Quantum Max Cut on a graph with 6 vertices and 8 edges

On 6 qubits, hᵢⱼ = (1 − SWAPᵢⱼ)/2 projects on a singlet. Bound the top eigenvalue λ of Σ hᵢⱼ over the 8 edges 1–2, 1–3, 2–3, 2–4, 3–4, 3–6, 4–5, 5–6.

Bounds are rounded outwards (lower ones down, upper ones up). Percentages come from the printed bounds, and the share of λ that the matching achieves is rounded down.

Any state's score bounds λ from below. A maximum cut, {1,4,6} | {2,3,5}, misses 2–3, and scores 7/2 as a product state. Singlets on the matching 1–2, 3–6, 4–5 leave 1/4 on the other edges, and score 3 + 5/4 = 4.25.

From above, a star of d edges has Σh ≤ (d+1)/2, so the positive parts of 2⟨h⟩ − 1 form a fractional matching. Its dual, yᵢ + yⱼ ≥ 1 with y = 1 on {2,3,5} (0 elsewhere), gives λ ≤ (8 + 3)/2 = 5.5.

Squares of Hermitian operators are nonnegative, and expand by h² = h and {hᵢⱼ, hᵢₖ} = (hᵢⱼ + hᵢₖ − hⱼₖ)/2.
  (2 − (h₂₄ + h₃₄ + h₄₅))² = 4 − 2(h₂₄ + h₃₄ + h₄₅) − 0.5(h₂₃ + h₂₅ + h₃₅), weight 3
  (3 − 2(h₃₆ + h₅₆))² = 9 − 6(h₃₆ + h₅₆) − 2h₃₅, weight 1
  (3 − 2(h₁₂ + h₁₃ + h₂₃))² = 9 − 6(h₁₂ + h₁₃ + h₂₃), weight 1
The weighted sum is ≥ 0, with constant 3×4 + 9 + 9 = 30. Dropping non-edges, each coefficient of −h should reach 6:
  1–2: 6
  1–3: 6
  2–3: 3×0.5 + 6 = 7.5
  2–4: 3×2 = 6
  3–4: 3×2 = 6
  3–6: 6
  4–5: 3×2 = 6
  5–6: 6
So λ ≤ 30/6 = 5.

Diagonalization certifies 4.91288 ≤ λ ≤ 4.91289. Measured from the lower end, the stars are 12% off and these squares 1.8%. At level k of a hierarchy, a semidefinite program finds the best sum of squares of degree-k polynomials in Paulis or swaps:
  Pauli level 1 (15 moments): λ ≤ 6.5001, 32% off
  swap level 1 (60 moments): λ ≤ 4.91295, 0.0014% off
  Pauli level 2 (60 moments): λ ≤ 4.91289, <0.001% off
  swap level 2 (75 moments, 0.2 s): λ ≤ 4.91289, <0.001% off

Total spin 3 scores 0. For each lower total spin S, the top eigenvalue, and its bound from swap level 1 with ⟨hS²⟩ = S(S+1)⟨h⟩ imposed:
  S = 2, irrep [5,1], dimension 6 − 1 = 5: x/2 ≈ 2.639, where x⁴ − 13x³ + 58x² − 102x + 58 = 0; bound 2.640
  S = 1, irrep [4,2], dimension 15 − 6 = 9: 4.124; bound 4.159
  S = 0, irrep [3,3], dimension 20 − 15 = 5: 4.913; bound 4.913
Only S = 0 has a bound reaching λ.

By the printed squares alone, the matching achieves 4.25/5 ≥ 85.0% of λ.